Raising a lower bound with cutting planes, one fixed square at a time: one C–Cl σ bond and two lone pairs of dichlorocarbene with its C–Cl3 bond stretched to 2.95 Å

Dichlorocarbene (CCl₂, SMILES Cl[C]Cl, with its heavy atoms numbered from the left), with its C–Cl3 bond stretched from 1.67 to 2.95 Å. We keep 6 electrons in 4 localized RHF/def2-SVP orbitals, and freeze the other 34. Filled in the mean field: 1 = s(C), 2 = p(Cl3), 3 = σ(C–Cl3). Empty: 4 = σ*(C–Cl3).

Let a_p and b_p remove an up and a down electron from orbital p, and E_pq = a_p†a_q + b_p†b_q. Then H = Σ h_pq E_pq + ½ Σ (pq|rs) (E_pq E_rs − δ_qr E_ps) is defined by these rounded integrals, with h_pq = h_qp and (pq|rs) = (qp|rs) = (rs|pq). Any others are set to zero. That can drop small repulsion integrals, apart from their mean field, which we add to h. With that and the rounding, this H is only a model of the active space. Energies are in millihartree.
h11 = −2242, h22 = −2008, h33 = −2072, h44 = −1934, h13 = −69, h14 = −97, h34 = 39
(11|11) = 644, (11|22) = 176, (11|33) = 278, (11|44) = 472, (22|22) = 524, (22|33) = 392, (22|44) = 251, (33|33) = 411, (33|44) = 328, (44|44) = 448
(13|13) = 22, (14|14) = 77, (23|23) = 22, (24|24) = 8, (34|34) = 119
(11|13) = −7, (11|14) = −8, (11|34) = 145, (22|13) = 7, (22|14) = 23, (22|34) = −119, (33|13) = 14, (33|14) = 29, (33|34) = −63, (44|13) = 7, (44|14) = 14, (44|34) = 85
(13|14) = 40, (14|34) = −4, (23|24) = −13

E₀ is the lowest energy of this finite-basis H for 6 electrons with total spin 0. ⟨H⟩ is linear in the moments γ_pq = ⟨E_pq⟩ and Γ(pq|rs) = ⟨E_pq E_rs⟩ − δ_qr γ_ps, the spin-free one- and two-electron reduced density matrices (RDMs). As H is real, we can take the state to be real, with γ_pq = γ_qp and Γ(pq|rs) = Γ(rs|pq) = Γ(qp|sr). Minimizing ⟨H⟩ over all values of the moments that meet a chosen set of necessary conditions is a semidefinite program, and gives a lower bound (the variational 2-RDM method, or bootstrap).

Our operators are the excitations E_pq, the triplet excitations M_pq = √6 b_p†a_q, the singlet pairs S_pq = b_q a_p + b_p a_q, the triplet pairs T_pq = √6 a_q a_p, the hole pairs S† and T†, and c_p = √2 a_p and c†. The square roots only clear fractions. Averaging a state over all directions of its spin leaves γ and Γ unchanged, so we always do so, for trial states too. Then γ and Γ determine the averages of our operators' products. Normal ordering gives
⟨E_pq†E_rs⟩ = δ_pr γ_qs + Γ(qp|rs)
⟨M_pq†M_rs⟩ = 3δ_pr γ_qs − Γ(qp|rs) − 2Γ(qs|rp)
⟨S_pq†S_rs⟩ = Γ(pr|qs) + Γ(ps|qr)
⟨T_pq†T_rs⟩ = Γ(pr|qs) − Γ(ps|qr)
For holes, add 2δ_pq w_rs + 2δ_rs w_pq − δ_ps w_rq − δ_rq w_ps to each Γ(pq|rs), where w = δ − γ.

The N-representability conditions that we impose are:
- Sum rules, two for the number of electrons and one for the total spin: R = Σ γ_pp − 6, R_pq = Σ_r Γ(pq|rr) − 5γ_pq and V_pq = Σ_r Γ(pr|rq) + γ_pq are zero.
- Box bounds: 0 ≤ γ_pp ≤ 2, 0 ≤ Γ(pp|qq) ≤ 4, and any other γ is within ±1 and Γ within ±2.
- ⟨A†A⟩ ≥ 0 for each single operator A above.
- The square O†O has ⟨O†O⟩ ≥ 0 for every real combination O of the operators in a chosen basis, so that their moment matrix ⟨A†B⟩ is positive semidefinite. It has a block for each type of operator, and the constant 1 counts as type E. Complete blocks give the P (S, T), Q (S†, T†) and G (E, M) conditions. With only two holes, Q alone would already be exact.

This H is small enough to diagonalize, so we do that first. To make a trial state, we take the main kets of the exact lowest state, and optimize and round their amplitudes. This trial state, which we don't normalize, gives an upper bound. In its kets, pq creates the singlet pair a_p†b_q† + a_q†b_p†, and pp creates a_p†b_p†.
ψ = 50|11 22 33⟩ − 18|11 22 44⟩ + 9|11 22 34⟩ − 4|22 33 44⟩ − 3|13 22 44⟩
Its energy is U ≈ −7817.234, and its correlation energy, counted from its first ket, is 48. The orbitals hold 1.98, 2.00, 1.73 and 0.29 electrons. By the gap we mean U minus the lower bound, and by a gain or loss a rise or fall of the lower bound. We also solve with complete blocks beforehand, and use that bound and E₀ to judge our progress and decide when to stop.

We start with the operators that come nearest to annihilating ψ, those whose ⟨A†A⟩ in ψ is under 0.3 times its average over all states with this number and spin:
Block E: E12, E13, E14, E21, E23, E24, E44
Block M: all but M31, M32, M34, M41, M42 and M43
Block S: S14, S24, S34, S44
Block S†: all but S33†, S34† and S44†
Block T: T14, T24, T34
Block c: c4
Block c†: c1†, c2†
The bound is then −9093.

Instead of enlarging the basis, we now add cutting planes: single conditions ⟨O†O⟩ ≥ 0, in which O has up to 4 terms with fixed coefficients. The most violated cut on a few operators is the lowest eigenvector of their moment matrix at the minimizer. We also try 1 − θ times that matrix plus θ times the trial state's, which favours an O that nearly annihilates ψ. The eigenvectors are scaled and rounded to integers.

If the square averages to −v at the minimizer and to s in ψ, then moving the minimizer a fraction v/(v + s) of the way to ψ satisfies the cut. So its gain has the ceiling gap × v/(v + s). At each step we search all the operators, in the basis or not, for small sets that give a violated cut, and shortlist up to ten by cheap estimates that use ψ. We make their cuts for θ = 0, 0.5, 0.8 and 0.95, and discard any that the minimizer satisfies. We try the rest by solving again, and keep the best. Those that we show or work through are picked afterwards: the winner, and a random sample that favours cuts from the same set. Choices are made before rounding, and ties or very near ties are broken arbitrarily. Gains, losses and computed bounds follow from the rounded gaps, so a very small gain or loss shows as zero. Moments, matrix entries, weights and other diagnostics are each rounded from unrounded values, so they can disagree in the last digits, or show as zero when small. Numbers are computed in floating point unless they are called proved. Proved bounds are rounded outwards, and the windows between them come from the printed numbers, as do percentages. By the minimizer we mean the optimal moments, taken near their analytic centre if they aren't unique.

The dual solution is a certificate: it writes ⟨H⟩ as the bound plus nonnegative terms, such as weighted squares. A term's slack is its value in ψ, so the slacks add up to the gap and show where the bound, or ψ, falls short. In a tight certificate, an operator's square can therefore have a large weight only if the operator nearly annihilates ψ. A certificate's split into squares isn't unique, so squares that we quote in different places can come from different splits.

Step 1. The gap is 1276. We try 10 cuts, and show 5.
Slack in each block or other part of the certificate, leaving out any that rounds to zero: box bounds 649, single operators 609, E 3, M 5, S 5, S† 5.
Terms with most slack, taking at most one from each block: the square of S44† with weight 149 has 493; 119(2 + Γ(34|34)) has 167.
The minimizer has Γ(13|14) = −2 (0.02 in ψ; coefficient 80 in ⟨H⟩, counting every term with this moment) and Γ(11|11) = 0.11 (1.98 in ψ). For A = S11† and B = S34†,
⟨A†A⟩ = 4 − 4γ11 + 2Γ(11|11) = 0.00
⟨A†B⟩ = 2Γ(13|14) = −4, ⟨B†B⟩ = 2 − γ33 − γ44 + Γ(33|44) + Γ(34|43) = 0
In ψ, these entries are 0.02; 0.048, 0.107.
θ | O | ⟨O†O⟩ | in ψ | ceiling | gain
0 | A + B | −8.0 | 0.22 | 1242 | 160
0.5 | E14 + E31 | −2.9 | 0.34 | 1142 | 116
0.5 | M14 − M31 | −9.2 | 1.0 | 1151 | 122
0 | S11† + S33† + S44† | −24 | 1.0 | 1225 | 242
0.5 | S33† + S44† | −8.0 | 1.4 | 1086 | 238
We keep the square of S11† + S33† + S44†. Since S11† puts an electron into the nearly full s(C), it nearly annihilates ψ, and its square averages to only 0.021 there.

Step 2. The gap is 1034. We try 20 cuts, and show 8.
The minimizer has Γ(13|14) = −2 (0.02 in ψ; coefficient 80 in ⟨H⟩) and Γ(13|41) = 1.43 (−0.19 in ψ; coefficient 80 in ⟨H⟩). For A = E13, B = E14, C = E31 and D = E41,
⟨A†A⟩ = γ33 + Γ(13|31) = 1.00
⟨A†B⟩ = γ34 + Γ(13|41) = 0.94, ⟨B†B⟩ = γ44 + Γ(14|41) = 0.97
⟨A†C⟩ = Γ(13|13) = 2, ⟨B†C⟩ = Γ(13|14) = −2, ⟨C†C⟩ = γ11 + Γ(13|31) = 0.13
⟨A†D⟩ = Γ(13|14) = −2, ⟨B†D⟩ = Γ(14|14) = 0.00, ⟨C†D⟩ = Γ(13|41) = 1.43, ⟨D†D⟩ = γ11 + Γ(14|41) = 0.08
In ψ, these entries are 0.02; 0, 0.02; 0.048, 0.024, 0.28; 0.024, −0.13, −0.19, 1.71.
θ | O | ⟨O†O⟩ | in ψ | ceiling | gain
0 | A − B − C + D | −15 | 2.7 | 876 | 251
0.5 | 2A − 2C − B + D | −36 | 3.8 | 935 | 308
0.8 | A − B − C | −7.8 | 0.27 | 999 | 259
0.95 | 3A − 3B − 2C | −47 | 1.2 | 1008 | 256
0.8 | E14 + E31 | −2.9 | 0.34 | 925 | 116
0.8 | M14 − M31 | −9.2 | 1.0 | 933 | 122
0 | S11 − S22 − S33 + S34 | −29 | 10 | 769 | 174
0 | S11† − S33† | −8.0 | 0.26 | 1001 | 110
We keep the square of 2 E13 − 2 E31 − E14 + E41. Since E14 puts an electron into the nearly full s(C), it nearly annihilates ψ, and its square averages to only 0.017 there.

Step 3. The gap is 726. We try 12 cuts, and show 5.
Slack by part: box bounds 213, single operators 434, E 2, cuts 64, M 4, S 5, S† 4.
Terms with most slack: the square of S44† with weight 105 has 348.
The minimizer has Γ(33|34) = 1.83 (0.30 in ψ; coefficient −126 in ⟨H⟩) and Γ(34|43) = −1.83 (0.04 in ψ; coefficient 119 in ⟨H⟩). For A = S33† and B = S34†,
⟨A†A⟩ = 4 − 4γ33 + 2Γ(33|33) = 0
⟨A†B⟩ = −2γ34 + 2Γ(33|34) = 2.63, ⟨B†B⟩ = 2 − γ33 − γ44 + Γ(33|44) + Γ(34|43) = 0
In ψ, these entries are 0.43; 0.215, 0.11.
θ | O | ⟨O†O⟩ | in ψ | ceiling | gain
0 | A − B | −5.3 | 0.11 | 711 | 299
0.95 | 3B − 2A | −32 | 0.1 | 724 | 299
0.5 | M33 + M34 | −7.3 | 0.20 | 707 | 176
0 | M34 − M44 | −7.3 | 0.18 | 709 | 182
0.8 | T13† + T14† | −3.8 | 0 | 726 | 210
We keep the square of S33† − S34†. To see why S34† and S33† go together, note that S34†|11 22 34⟩ = −S33†|11 22 44⟩. These kets have amplitudes 9 and −18 in ψ, so they cancel in S34† − 0.5 S33†. Its square averages to 0 in ψ, against 0.11 for S34† alone.

Step 4. The gap is 427. We try 14 cuts, and show 5.
Terms with most slack: the square of S44† with weight 35 has 117; 26(2 − Γ(23|24)) has 52.
The minimizer has γ44 = 1.65 (0.29 in ψ) and Γ(22|34) = 2 (0.38 in ψ; coefficient −238 in ⟨H⟩). For A = T23† and B = T24†,
⟨A†A⟩ = 6 − 3γ22 − 3γ33 + Γ(22|33) − Γ(23|32) = 0
⟨A†B⟩ = −3γ34 + Γ(22|34) − Γ(23|42) = 1.82, ⟨B†B⟩ = 6 − 3γ22 − 3γ44 + Γ(22|44) − Γ(24|42) = 0
In ψ, these entries are 0; 0, 0.
θ | O | ⟨O†O⟩ | in ψ | ceiling | gain
0 | A − B | −3.6 | 0 | 427 | 141
0.95 | 3 M24 + M32 | −25 | 0.8 | 414 | 35
0 | 3 S22 + 2 S33 − 2 S34 + 2 S44 | −145 | 39 | 336 | 77
0 | S22† + S33† − S34† | −16 | 0.1 | 424 | 88
0 | S22† + S33† + S44† | −24 | 1.4 | 403 | 66
We keep the square of T23† − T24†.

Step 5. The gap is 285.8. We try 18 cuts, and show 6.
The minimizer has Γ(23|23) = −2 (0.00 in ψ; coefficient 22 in ⟨H⟩) and Γ(23|24) = 2 (0.00 in ψ; coefficient −26 in ⟨H⟩). For A = S22, B = S33, C = S34 and D = S44,
⟨A†A⟩ = 2Γ(22|22) = 4
⟨A†B⟩ = 2Γ(23|23) = −4, ⟨B†B⟩ = 2Γ(33|33) = 4
⟨A†C⟩ = 2Γ(23|24) = 4, ⟨B†C⟩ = 2Γ(33|34) = 2, ⟨C†C⟩ = Γ(33|44) + Γ(34|43) = 0
⟨A†D⟩ = 2Γ(24|24) = −4, ⟨B†D⟩ = 2Γ(34|34) = −4, ⟨C†D⟩ = 2Γ(34|44) = 0, ⟨D†D⟩ = 2Γ(44|44) = 0
In ψ, these entries are 4; 0, 3.33; 0, 0.596, 0.12; 0, −1.19, −0.215, 0.474.
θ | O | ⟨O†O⟩ | in ψ | ceiling | gain
0 | A + B − C + D | −28 | 4.8 | 244 | 94.3
0.8 | 3D + 2B − 2C + A | −100 | 5.6 | 271 | 78.3
0.95 | 6D − 4C + 3B + A | −256 | 6.1 | 279 | 79.2
0.8 | E24 − E32 | −4.0 | 0.27 | 268 | 52.0
0.5 | M23 − M32 | −12 | 0.8 | 268 | 44.0
0.5 | S22† + S33† − S34† | −16 | 0.1 | 284 | 88.0
We keep the square of S22 + S33 − S34 + S44.

Step 6. The gap is 191.5. We try 17 cuts, and show 6.
Terms with most slack: the square of E13 − E31 − 0.5 E14 + 0.5 E41 with weight 38 has 35; 14(2 − Γ(24|24)) has 28; the square of S22 + S33 − S34 + S44 with weight 5.5 has 26.
The minimizer has Γ(24|24) = 2 (0.00 in ψ; coefficient 8 in ⟨H⟩). For A = M24 and B = M42,
⟨A†A⟩ = 3γ44 − 2Γ(22|44) − Γ(24|42) = 0
⟨A†B⟩ = −3Γ(24|24) = −6, ⟨B†B⟩ = 3γ22 − 2Γ(22|44) − Γ(24|42) = 6
In ψ, these entries are 0; 0, 5.13.
θ | O | ⟨O†O⟩ | in ψ | ceiling | gain
0 | 2A + B | −18 | 5.1 | 149 | 21.0
0.8 | 4A + B | −42 | 5.1 | 171 | 24.5
0.95 | 13A + B | −150 | 5.1 | 185 | 27.2
0.8 | 2 E24 − 2 E32 − E42 | −26 | 2.0 | 178 | 18.7
0 | M24 + M32 | −12 | 0.8 | 180 | 8.0
0.5 | 2 S44 − S13 | −14 | 2.8 | 160 | 14.0
We keep the square of 13 M24 + M42.

Step 7. The gap is 164.3. We try 15 cuts, and show 3.
The minimizer has Γ(13|14) = −2 (0.02 in ψ; coefficient 80 in ⟨H⟩) and Γ(23|24) = 2 (0.00 in ψ; coefficient −26 in ⟨H⟩). For A = S11†, B = S22† and C = S34†,
⟨A†A⟩ = 4 − 4γ11 + 2Γ(11|11) = 0
⟨A†B⟩ = 2Γ(12|12) = 0, ⟨B†B⟩ = 4 − 4γ22 + 2Γ(22|22) = 0
⟨A†C⟩ = 2Γ(13|14) = −4, ⟨B†C⟩ = 2Γ(23|24) = 4, ⟨C†C⟩ = 2 − γ33 − γ44 + Γ(33|44) + Γ(34|43) = 0
In ψ, these entries are 0.02; 0, 0; 0.05, 0, 0.11.
θ | O | ⟨O†O⟩ | in ψ | ceiling | gain
0 | A − B + C | −16 | 0.2 | 162 | 15.7
0 | 2 E14 − E43 | −6.0 | 1.4 | 133 | 12.0
0 | 2 M14 + M43 | −18 | 4.0 | 134 | 12.0
We keep the square of S11† − S22† + S34†.

Step 8. The gap is 148.6. We try 17 cuts, and show 7.
The minimizer has Γ(14|34) = 2 (0.10 in ψ; coefficient −8 in ⟨H⟩). For A = E14 and B = E43,
⟨A†A⟩ = γ44 + Γ(14|41) = 0
⟨A†B⟩ = Γ(14|34) = 2, ⟨B†B⟩ = γ33 + Γ(34|43) = 2
In ψ, these entries are 0.017; 0.10, 1.76.
θ | O | ⟨O†O⟩ | in ψ | ceiling | gain
0 | 2A − B | −6.0 | 1.4 | 120 | 12.0
0.8 | 3A − B | −10 | 1.3 | 132 | 13.3
0.95 | 7A − B | −26 | 1.2 | 142 | 14.9
0.95 | 3 M24 − M32 | −36 | 0.8 | 145 | 4.1
0 | 2 M34 + M41 | −18 | 6.6 | 109 | 12.0
0.8 | 2 S44 − S13 | −14 | 2.8 | 124 | 14.0
0.8 | 3 S13† − S44† | −20 | 2.2 | 134 | 13.3
We keep the square of 7 E14 − E43.

Step 9. The gap is 133.7. We try 20 cuts, and show 6.
Slack by part: box bounds 18, single operators 14, E 2, cuts 97, M 1, S† 2.
The minimizer has γ34 = 1 (0.19 in ψ; coefficient 78 in ⟨H⟩) and γ44 = 0 (0.29 in ψ). For A = E34 and B = 1,
⟨A†A⟩ = γ44 + Γ(34|43) = 0
⟨A†B⟩ = γ34 = 1, ⟨B†B⟩ = 1
In ψ, these entries are 0.328; 0.191, 1.
θ | O | ⟨O†O⟩ | in ψ | ceiling | gain
0 | 2A − 1 | −3.0 | 1.5 | 89 | 10.6
0.95 | 3A − 1 | −5.0 | 2.8 | 86 | 11.8
0.95 | 6 E34 − E11 | −20 | 11 | 86 | 11.8
0.5 | 3 E34 − E22 | −8.0 | 4.7 | 84 | 9.4
0.8 | 4 E34 − E33 | −12 | 4.7 | 96 | 10.6
0.5 | M24 − M32 | −12 | 0.8 | 125 | 4.0
We keep the square of 3 E34 − 1.

Step 10. The gap is 121.9. We try 12 cuts, and show 6.
Terms with most slack: the square of E13 − E31 − 0.5 E14 + 0.5 E41 with weight 38 has 36; the square of S22 + S33 − S34 + S44 with weight 5.4 has 26.
The minimizer has Γ(23|23) = −2 (0.00 in ψ; coefficient 22 in ⟨H⟩) and Γ(23|24) = −1.46 (0.00 in ψ; coefficient −26 in ⟨H⟩). For A = S22†, B = S33† and C = S34†,
⟨A†A⟩ = 4 − 4γ22 + 2Γ(22|22) = 0
⟨A†B⟩ = 2Γ(23|23) = −4, ⟨B†B⟩ = 4 − 4γ33 + 2Γ(33|33) = 0
⟨A†C⟩ = 2Γ(23|24) = −2.92, ⟨B†C⟩ = −2γ34 + 2Γ(33|34) = 0, ⟨C†C⟩ = 2 − γ33 − γ44 + Γ(33|44) + Γ(34|43) = 0
In ψ, these entries are 0; 0, 0.43; 0, 0.21, 0.11.
θ | O | ⟨O†O⟩ | in ψ | ceiling | gain
0 | 2A + 2B + C | −44 | 2.7 | 115 | 2.6
0.8 | 2A + B + C | −28 | 1.0 | 118 | 2.7
0.95 | 4A + 2C + B | −79 | 1.7 | 119 | 2.7
0.8 | E23 + E32 | −4.0 | 0.27 | 114 | 2.6
0.5 | M23 − M32 | −12 | 0.8 | 114 | 2.6
0.95 | 2 S22† + S33† | −16 | 0.4 | 119 | 2.6
We keep the square of 4 S22† + 2 S34† + S33†.

Step 11. The gap is 119.2. We try 11 cuts, and show 5.
The minimizer has Γ(34|34) = −2 (−0.60 in ψ; coefficient 119 in ⟨H⟩) and Γ(14|14) = 0.93 (−0.13 in ψ; coefficient 77 in ⟨H⟩). For A = S33†, B = S11† and C = S44†,
⟨A†A⟩ = 4 − 4γ33 + 2Γ(33|33) = 0
⟨A†B⟩ = 2Γ(13|13) = 0.14, ⟨B†B⟩ = 4 − 4γ11 + 2Γ(11|11) = 0
⟨A†C⟩ = 2Γ(34|34) = −4, ⟨B†C⟩ = 2Γ(14|14) = 1.86, ⟨C†C⟩ = 4 − 4γ44 + 2Γ(44|44) = 4
In ψ, these entries are 0.4291; 0.0954, 0.021; −1.192, −0.265, 3.311.
θ | O | ⟨O†O⟩ | in ψ | ceiling | gain
0 | 3A − 2B + 2C | −49 | 3.9 | 110 | 3.7
0.5 | 2A − B + C | −16 | 0.4 | 116 | 9.9
0.95 | 3A − B + C | −25 | 0 | 119 | 23.6
0.5 | 2 E34 + E43 | −6.0 | 0.69 | 107 | 3.9
0.8 | 2 M34 − M43 | −18 | 0.5 | 116 | 3.9
We keep the square of 3 S33† − S11† + S44†. Note that S33†|11 22 44⟩ = S44†|11 22 33⟩. These kets have amplitudes −18 and 50 in ψ, so they cancel in S33† + 0.36 S44†. Its square averages to 0 in ψ, against 0.43 for S33† alone.

Steps 12 to 22, showing only what we keep:
step | gap | θ | O | ⟨O†O⟩ | in ψ | ceiling | gain
12 | 95.6 | 0.95 | 6 S11† + 3 S22† + S44† | −60 | 0.9 | 94 | 44.5
13 | 51.1 | 0 | E14 + E31 | −1.2 | 0.34 | 40 | 3.5
14 | 47.6 | 0.95 | 7 S44 + 4 S34 + 2 S33 − S13 | −59 | 1.7 | 46 | 4.5
15 | 43.1 | 0.95 | 5 S34† + 4 S14† + S44† | −25 | <0.1 | 43 | 1.6
16 | 41.5 | 0 | 2 S11† + 2 S33† + S44† | −3.9 | 0.05 | 41 | 0.7
17 | 40.8 | 0 | 2 S34† − S33† | −0.57 | 0 | 41 | 9.8
18 | 31.0 | 0.95 | 3 M11 + 2 M13 + M31 | −7.9 | 0.16 | 30 | 8.7
19 | 22.34 | 0 | 2 S11† + 2 S34† + S44† | −6.8 | 0.76 | 20.1 | 4.20
20 | 18.14 | 0 | 3 S34† − 2 S33† | −0.35 | 0.11 | 13.8 | 3.21
21 | 14.93 | 0.95 | 6 S22† + S33† | −13 | 0.4 | 14.5 | 0.77
22 | 14.16 | 0 | 3 S11† + 2 S34† | −2.6 | 1.2 | 9.7 | 3.50

With 22 cuts, the bound is −7827.89 and the gap is 10.66. We stop here to keep the program small. These are the cuts' weights in the final certificate, and what each is now worth:
step | gain when added | weight now | loss if removed now
1 | 242 | 0.59 | 0.91
2 | 308 | 0 | 0.00
3 | 299 | 0 | 0.00
4 | 141 | 106 | 237.3
5 | 94.3 | 0 | 0.00
6 | 27.2 | 0.093 | 6.01
7 | 15.7 | 6.5 | 52.4
8 | 14.9 | 0.071 | 0.09
9 | 11.8 | 0 | 0.00
10 | 2.7 | 0 | 0.00
11 | 23.6 | 4.0 | 66.7
12 | 44.5 | 1.3 | 34.6
13 | 3.5 | 0 | 0.00
14 | 4.5 | 0.25 | 4.87
15 | 1.6 | 0 | 0.00
16 | 0.7 | 6.8 | 28.8
17 | 9.8 | 14 | 1.82
18 | 8.7 | 3.4 | 17.73
19 | 4.20 | 0.75 | 1.93
20 | 3.21 | 6.4 | 1.53
21 | 0.77 | 0.92 | 4.27
22 | 3.50 | 1.7 | 3.50
Putting the cuts' terms into the basis instead (15 more operators), so that the solver can choose the coefficients, leaves a gap of 0.091.

For comparison, we can always take the most violated cut that we find, with θ = 0. To offset the factors √6, we divide the violations in blocks M, T and T† by 3 before comparing them. That gives these cuts and gaps: S11† + S22† + S33† + S44† → 1112; S11† − S22† + S34† + S44† → 883; S11† + S22† − S33† + S34† → 689; S11† − S33† − S44† → 606; S22† − S33† − S44† → 561; S11† − S22† + S33† − S44† → 516; S11† + S22† + S33† − S44† → 490; S13† − S44† → 474; 2 S33† − 2 S34† + S11† → 351; 2 S22† + 2 S33† − S11† − S34† → 265.7. After as many cuts, the search above had 119.2.

Completing every block, which gives all of P, Q and G, would leave a gap of 0.091. Adding the T1 and T2 conditions as well, ⟨O†O + OO†⟩ ≥ 0 for every cubic O, would leave 0.091.

For a proof in whole numbers, we take the conditions that we chose, and leave out operators or split blocks wherever that loses little. We then search for whole numbers near their sum-of-squares certificate for 40⟨H⟩, by lattice reduction and simulated annealing, having found nothing good enough for 2⟨H⟩, 4⟨H⟩, 10⟨H⟩ or 20⟨H⟩. Each Gram matrix Z below is given by its lower triangle. It is positive semidefinite, since in Gaussian elimination every pivot is positive, and so Σ Z_AB ⟨A†B⟩ ≥ 0.

E13: 290
E44: −124 54
E14: 50 −22 11
Pivots: 290, 1.0, 2.0

E21: 272
E24: 205 163
E23: 132 92 84
Pivots: 272, 8.5, 13

M14: 167
M44: 92 54
M33: −72 −35 42
Pivots: 167, 3.3, 4.4

M21: 190
M23: 152 130
M24: 105 100 95
Pivots: 190, 8.4, 6.5

S34: 214
S14: −180 154
S44: 102 −86 51
Pivots: 214, 2.6, 2.4

S14†: 4746
S13†: 2452 3985
S22†: 0 0 2494
S11†: −675 1556 −568 1584
Pivots: 4746, 2718, 2494, 24

S23†: 7646
S24†: −3760 1863
Pivots: 7646, 14

Single squares, with |O|² = O†O: 3|13 M24 + M42|² + 148|3 M11 + 2 M13 + M31|² + 11|7 S44 + 4 S34 + 2 S33 − S13|² + 40|S11† + S33† + S44†|² + 270|2 S11† + 2 S33† + S44†|² + 271|3 S34† − 2 S33†|² + 260|S11† − S22† + S34†|² + 152|3 S33† − S11† + S44†|² + 46|6 S11† + 3 S22† + S44†|² + 473|2 S34† − S33†|² + 33|2 S11† + 2 S34† + S44†|² + 37|6 S22† + S33†|² + 68|3 S11† + 2 S34†|² + 1244|T34†|² + 4617|T14†|² + 4150|T23† − T24†|²
Sum rules: −20520 R + 5940 R11 + 1168 R13 + 2260 R14 + 1480 R22 + 2664 R33 + 6700 R34 + 3757 R44 − 96 V11 + 40 V13 − 200 V14 − 2570 V33 − 1804 V34 + 3049 V44
Subtract the averages of all these from 40⟨H⟩. For example, these coefficients of 40⟨H⟩ split as follows:
Γ(11|34): 11600 = 4904 (S†) + 6700 (sum rules) − 4 (remainder)
Γ(13|31): 880 = 290 (E) − 729 (single squares) + 3985 (S†) − 2666 (sum rules)
Γ(14|41): 3080 = 11 (E) − 4617 (single squares) − 167 (M) + 154 (S) + 4746 (S†) + 2953 (sum rules)
Γ(22|34): −9520 = −8300 (single squares) − 400 (M) − 7520 (S†) + 6700 (sum rules)
Γ(23|32): 880 = 84 (E) − 4150 (single squares) − 130 (M) + 7646 (S†) − 2570 (sum rules)
Γ(33|34): −5040 = −9936 (single squares) + 4896 (sum rules)
Γ(34|34): 4760 = 4760 (single squares)
The remainder is −313112 − 4Γ(11|34) + 14Γ(12|21) + 4Γ(14|33) − 12Γ(14|34) − 8Γ(23|23) + 2Γ(24|24), which by the box bounds is at least −313200.
So E₀ ≥ −313200/40. The computed bound was −7827.89, so this shorter proof gives up 2.11.

With the trial state, we have proved −7830.00 ≤ E₀ ≤ −7817.23, a window of 12.77, or 27% of ψ's correlation energy. Our earlier diagonalization gave E₀ ≈ −7817.33, so the lower bound is off by 12.67 and the upper by 0.10.